Is there a gap in a qutrit chain with the moves 01 ↔ 20 and 02 ↔ 22?

Each site of an infinite chain has the states |0⟩, |1⟩, |2⟩, and H = Σhᵢ, where hᵢ acts on 2 consecutive sites as P₁ + P₂ + P₃, with orthogonal projectors on
P₁: |01⟩ − |20⟩
P₂: 3|02⟩ − |22⟩
P₃: the span of |10⟩, |12⟩
Bound Δ, the infimum of the positive spectrum over all finite defects and domain walls between zero-energy states.

All bounds are rounded outwards (lower ones down, upper ones up). The percentage width comes from the printed bounds, as does the percentage after “at least”, which is rounded down.

Up to period 3, the repeating patterns on which no term acts are 0 and 1.

Upper bounds. H maps a finite defect in such patterns only to other shapes and positions of it, and any positive level among these is at least Δ (z is the Bloch phase per step, tried at ±1). A search of hundreds of defects for low levels gave these examples:
- …111 021 000… and …111 221 000… form a closed class, which stays in place. On it 10H = [[29,−3], [−3,21]]. Here the lowest level is 2.
- …111 2 000… and …111 01 000… form a closed class, which stays in place. On it 2H = [[3,−1], [−1,5]]. Here the lowest level is (4 − √2)/2 ≤ 1.293.
- …111 000… cannot move. On it H = 1.
- …000 111… reaches more than 1000 shapes. Keeping 3, 10, 40, 200, 1000 of them, always adding the narrowest neighbour (widths up to 3, 4, 5, 7, 9), and minimizing ⟨H²⟩/⟨H⟩, which ignores zero modes, gives Δ ≤ 0.338, 0.300, 0.284, 0.276, 0.275, the last at z = 1.

On 3 sites, h₁+h₂ splits the strings on which it acts into connected classes:
001 011 020 201 220: [[5,0,−5,0,0], [0,5,0,−5,0], [−5,0,14,0,−3], [0,−5,0,10,−5], [0,0,−3,−5,6]]/10, characteristic polynomial x(80x⁴ − 320x³ + 420x² − 200x + 29), eigenvalues 0, 0.263, 0.545, 1.46, 1.74
002 012 022 202 222: [[9,0,−3,0,0], [0,15,0,−5,0], [−3,0,10,0,−3], [0,−5,0,14,−3], [0,0,−3,−3,2]]/10, characteristic polynomial (x − 1)(2000x⁴ − 8000x³ + 9900x² − 3800x + 81), eigenvalues 0.0226, 0.692, 1, 1.31, …
010 200: [[3,−1], [−1,1]]/2, characteristic polynomial 2x² − 4x + 1, eigenvalues (2 − √2)/2, (2 + √2)/2
021 221: [[9,−3], [−3,1]]/10, eigenvalues 0, 1
100 (and 5 more with this spectrum): 1
101 120 (and 1 more with this spectrum): [[3,−1], [−1,3]]/2, eigenvalues 1, 2

Lower bounds. Let εₘ be the least nonzero level of m consecutive terms with open ends. Terms more than 1 apart commute, so their products are ≥ 0, and ‖h‖ ≤ 1. Squaring the block and adding its translates, as Knabe did, then gives Δ ≥ (mεₘ − 1)/(m − 1), which no length below makes positive. More flexibly, a semidefinite program makes Σᵢⱼhᵢhⱼ/(m − |i − j|) − γΣhᵢ/m + Y⊗1 − 1⊗Y ≥ 0 on the block, where Y acts on the excited states of m − 1 terms, within each class of strings that they connect. Over all translates Y cancels and only distant products are missing, so H² ≥ γH and Δ ≥ γ.
m | largest matrix | εₘ ≥ | in the class of | unknowns in Y | γ | seconds
2 | 5 | 0.0226 | 002 | 4 | fails (≈ −0.58) | 0.03
3 | 13 | 0.00798 | 0001 | 41 | fails (≈ −0.019) | 0.05
4 | 34 | 0.0168 | 00001 | 282 | 0.159 | 0.4
5 | 89 | 0.0226 | 002111 | 1804 | 0.213 | 3
6 | 233 | 0.0226 | 0021111 | – | not run | 0.3

What mattered at m = 5. Each version of that inequality is limited by a worst block state (uncertified), whose products at distance 0, 1, … add up to about the best γ, in units of its energy. With Y = 0 it has 50, 50, ≈0, ≈0, ≈0% of its energy on successive terms, whereas Y forces equal shares.
version | % of its energy in the leading parts of h | products by distance | γ
Y = 0 | P₁: 50, P₃: 26, P₂: 24 | 1.000, −1.222, ≈0, ≈0, ≈0 | none
no products beyond distance 1 | P₁: 59, P₃: 24, P₂: 17 | 1.000, −1.050 | none
full | P₁: 59, P₂: 22, P₃: 19 | 1.000, −0.996, 0.122, 0.058, 0.030 | 0.213

So 0.213 ≤ Δ ≤ 0.275, a width of 23% of the upper bound. The level ε₆ ≤ 0.0227, with 50, 50, ≈0, ≈0, ≈0, ≈0% of its energy on successive terms, lies at least 89% below Δ: the ends put it inside the bulk gap.